Certified correlations of the spin-1 Heisenberg period-three chain

Each cell n ∈ ℤ has spins aₙ, bₙ and cₙ of length 1 (ħ = 1), and

H = Σₙ [aₙ·bₙ + 0.5 bₙ·cₙ + 0.25 cₙ·aₙ₊₁].

Bound the mean of O = (aₙ·bₙ)², averaged over n, in every ground state, and then other correlations.

Bounds are rounded outwards (lower ones down, upper ones up). Widths come from the printed bounds.

The spectrum of O runs from 1 to 4. A matrix-product state of bond dimension χ = 48 has energy at most U = −2.5526 per cell. A ground state of H is a trial state for H + tΣₙO, so if that operator's energy is at least L(t), then t⟨O⟩ ≥ L(t) − U.

For t = 0.25, that operator is the sum of the translates of

K = a₂·b₂ + 0.5 b₂·c₂ + 0.118 c₁·a₂ + 0.132 c₂·a₃ + 0.25 (a₂·b₂)².

The lowest sectors of K begin at −1.857 for total spin 0, −1.916 for 1 and −1.712 for 2. So ⟨O⟩ ≥ (−1.916 + 2.5526)/0.25 ≥ 2.546.

For t = −0.25, take

K = a₂·b₂ + 0.5 b₂·c₂ + 0.25 c₁·a₂ − 0.25 (a₂·b₂)².

For total spin 0, with c₁ + a₂ of length 0, 1 or 2, the matrix is [[−11/6, 3√3/4, −√5/12], [3√3/4, −7/4, √15/4], [−√5/12, √15/4, −17/12]]. The lowest sectors of K begin at −3.4331 for total spin 0, −3.344 for 1 and −3.138 for 2. The lowest is a root of 32λ³ + 160λ² + 180λ + 27. So ⟨O⟩ ≤ (−3.434 + 2.5526)/(−0.25) ≤ 3.526.

Averaged over translations, any state's density matrix on the consecutive sites c₁, a₂, b₂, c₂, a₃, b₃, c₃ (written c₁…c₃) has equal marginals on its first and last four spins. Minimizing the energy over all such matrices, at round values of t picked with hindsight from the optimization below, gives:

t | L(t) | ⟨O⟩
−0.2 | −3.2112 | ≤ 3.293
−0.1 | −2.8802 | ≤ 3.276
−0.05 | −2.7214 | ≤ 3.376
0.05 | −2.4201 | ≥ 2.650
0.1 | −2.2788 | ≥ 2.738
0.2 | −2.0172 | ≥ 2.677

With t optimized for each side (in places only coarsely), and shown rounded, the interval closes as follows. Each row rests on separate certificates, which are not printed. Widths are fractions of the operator's spectral range.

best cluster tried of each length, by L(0) | L(0) | best t found (lower, upper) | ⟨O⟩ | width | time
c₁…c₂ | −2.641 | 0.2286, −0.34 | 2.238 to 3.503 | 42% | 0.4 s
c₁…a₃ | −2.600 | 0.18887, −0.2533 | 2.571 to 3.451 | 29% | 0.09 s
a₁…c₂ | −2.600 | 0.1892, −0.253 | 2.571 to 3.451 | 29% | 0.2 s
c₁…c₃ | −2.568 | 0.10718, −0.1248 | 2.739 to 3.270 | 18% | 1 s

Without any U, c₁…c₃ allows 1 to 4; with U = −1.74999 (χ = 1), 1.058 to 4; with U = −2.424 (χ = 2), 2.130 to 3.709; with U = −2.518 (χ = 4), 2.505 to 3.458.

The same method bounds other means. The last two columns, from the density matrix that gives L(0) and from the trial state, are uncertified.

operator | spectral range | proved on c₁…c₃ | width | at L(0) | trial state
aₙ·bₙ | 3 | −1.749 to −1.554 | 6.5% | −1.657 | −1.662
bₙ·cₙ | 3 | −1.398 to −1.097 | 10% | −1.259 | −1.237
cₙ·aₙ₊₁ | 3 | −1.280 to −0.945 | 11% | −1.126 | −1.089
(aₙ·bₙ)² | 3 | 2.739 to 3.270 | 18% | 3.014 | 3.022
(bₙ·cₙ)² | 3 | 2.007 to 2.492 | 16% | 2.249 | 2.204
(cₙ·aₙ₊₁)² | 3 | 1.843 to 2.289 | 15% | 2.063 | 1.993
aₙ·cₙ | 3 | 0.794 to 0.972 | 5.9% | 0.903 | 0.876
bₙ·aₙ₊₁ | 3 | 0.382 to 0.726 | 11% | 0.571 | 0.515
cₙ·bₙ₊₁ | 3 | 0.659 to 0.889 | 7.7% | 0.787 | 0.742

These averages over n have consequences. The spins aₙ and bₙ are entangled for at least some n, as −1.554 < −1, the limit for separable states. The spins bₙ and cₙ are entangled for at least some n, as −1.097 < −1.